Ground-state bootstrap of two planar rotors with dipole-like coupling

The angles φⱼ have period 2π, and nⱼ = −i ∂/∂φⱼ has no cut-off. H = 2n₁² + n₂² + V, with
  V = cos φ₁ − 6 cos φ₂ − 3 cos(φ₁ + φ₂) − cos(φ₁ − φ₂).
Bound the ground energy E₀ on both sides.

Bounds, including derived ones, are rounded outwards (lower ones down, upper ones up). Gaps and growth factors come from the printed numbers.

The ground state is invariant under (φ₁, φ₂) → (−φ₁, −φ₂). For an angle θ, write i[H, θ] = 2κm with [θ, m] = i, and V′ = i[m, V]. The stationarity of m sin tθ is the recursion 2κt⟨m cos tθ m⟩ = ⟨V′ sin tθ⟩ − ½κt³⟨cos tθ⟩. For instance, at t = 1:
  θ = φ₁ + φ₂: κ = 3, m = (2n₁ + n₂)/3, V′ = (−2 sin φ₁ + 6 sin φ₂ + 9 sin(φ₁ + φ₂) + sin(φ₁ − φ₂))/3
    ⟨m cos θ m⟩ = (9 + 6⟨cos φ₁⟩ − 2⟨cos φ₂⟩ − ⟨cos 2φ₁⟩ − 9⟨cos(φ₁ + φ₂)⟩ + ⟨cos 2φ₂⟩ + 2⟨cos(2φ₁ + φ₂)⟩ − 6⟨cos(φ₁ + 2φ₂)⟩ − 9⟨cos(2φ₁ + 2φ₂)⟩)/36
  θ = φ₁: κ = 2, m = n₁, V′ = −sin φ₁ + 3 sin(φ₁ + φ₂) + sin(φ₁ − φ₂)
    ⟨m cos θ m⟩ = −0.125 − 0.25⟨cos φ₁⟩ + 0.5⟨cos φ₂⟩ + 0.125⟨cos 2φ₁⟩ − 0.375⟨cos(2φ₁ + φ₂)⟩ − 0.125⟨cos(2φ₁ − φ₂)⟩
  θ = φ₁ − φ₂: κ = 3, m = (2n₁ − n₂)/3, V′ = (−2 sin φ₁ − 6 sin φ₂ + 3 sin(φ₁ + φ₂) + 3 sin(φ₁ − φ₂))/3
    ⟨m cos θ m⟩ = (3 + 6⟨cos φ₁⟩ − 2⟨cos φ₂⟩ − 3⟨cos 2φ₁⟩ − 9⟨cos(φ₁ − φ₂)⟩ + 3⟨cos 2φ₂⟩ + 2⟨cos(2φ₁ − φ₂)⟩ − 6⟨cos(φ₁ − 2φ₂)⟩ − 3⟨cos(2φ₁ − 2φ₂)⟩)/36

For a real periodic F, H is the local energy ε = (H exp F)/exp F plus a positive form in the operators ∂ⱼ − ∂ⱼF. Take
  F = 0.26 cos φ₁ + 1.64 cos φ₂ + 0.34 cos(φ₁ + φ₂) + 0.09 cos(φ₁ − φ₂)
  ∂₁F = −0.26 sin φ₁ − 0.34 sin(φ₁ + φ₂) − 0.09 sin(φ₁ − φ₂)
  ∂₂F = −1.64 sin φ₂ − 0.34 sin(φ₁ + φ₂) + 0.09 sin(φ₁ − φ₂)
  ε = −1.59795 + 0.8148 cos φ₁ − 4.5836 cos φ₂ + 0.0982 cos 2φ₁ − 1.98 cos(φ₁ + φ₂) − 0.73 cos(φ₁ − φ₂) + 1.3142 cos 2φ₂ + 0.1768 cos(2φ₁ + φ₂) + 0.0468 cos(2φ₁ − φ₂) + 0.5576 cos(φ₁ + 2φ₂) + 0.1476 cos(φ₁ − 2φ₂) + 0.1734 cos(2φ₁ + 2φ₂) + 0.01215 cos(2φ₁ − 2φ₂)
A sum of squares proves ε ≥ −5.79, so E₀ ≥ −5.79.

At level L, an operator O combines products of up to L of V's exponentials, and of up to L − 1 with one nⱼ. Every state has ⟨O†O⟩ ≥ 0, and the ground state is stationary and has ⟨O†[H, O]⟩ ≥ 0 too. The least and greatest ⟨H⟩ that they allow bound E₀, by exactly checked semidefinite duals. The gap is from the lower bound to the best trial energy, relative to the zero-point energy, E₀ − min V ≈ 3.55.

L | operators | lower, from ⟨O†O⟩ alone | lower | upper | gap | seconds
1 | 11 | −5.77 | −5.69 | none | 0.067 | 0.09
2 | 43 | −5.472 | −5.45106 | −5.14 | 1.9×10⁻⁴ | 0.8
3 | 99 | −5.4527 | −5.4503874 | −5.377 | 1.8×10⁻⁶ | 13

Trial states give E₀ ≤ −5.392 (a product state) and E₀ ≤ −5.4503809 (all |nⱼ| ≤ 15). The bootstrap's upper bound can't pass about −5.409, the ground energy with n shifted by (0.5, 0.5), whose commutators are the same. With constraints left out at level 2:

restriction | lower | distance from the best trial energy grows by
no exponential multiplies an nⱼ | −5.498 | ×70
no product of two exponentials | −5.4573 | ×10
no new operator uses φ₁ + φ₂ | −5.4536 | ×4.7
no new operator uses φ₁ − φ₂ | −5.4520 | ×2.4
no new operator uses φ₂ | −5.4538 | ×5.0

The constraints bound other means too. The last two columns are uncertified.

mean of | certified at level 2, with ⟨H⟩ ≤ the trial energy | an optimum of ⟨O†O⟩ ≥ 0 at level 1 | product state
cos(φ₁ − φ₂) | [0.5177, 0.5272] | 0.54 | 0.58
cos(φ₁ + φ₂) | [0.6200, 0.6299] | 0.65 | 0.58
cos φ₁ | [0.644, 0.656] | 0.68 | 0.66
cos φ₂ | [0.87287, 0.87352] | 0.88 | 0.88
n₁² | [0.281, 0.296] | 0.22 | 0.29
n₁n₂ | [0.0979, 0.1010] | 0.071 | 0 within 10⁻⁴
n₂² | [0.9568, 0.9611] | 0.85 | 0.97

The mean of cos φ₁ is provably positive, so that term is frustrated. O = −sin φ₁ + 0.7 sin φ₂ + 0.1 sin(φ₁ − φ₂) has zero mean, ⟨O[H, O]⟩ ≤ 1.339 and ⟨O²⟩ ≥ 0.479, so E₁ − E₀ ≤ 2.796 (diagonalization gives 2.522). The harmonic approximation min V + ½Σω, with min V ≈ −9 and ω ≈ 3.01, 4.79, gives −5.1, which is provably too high.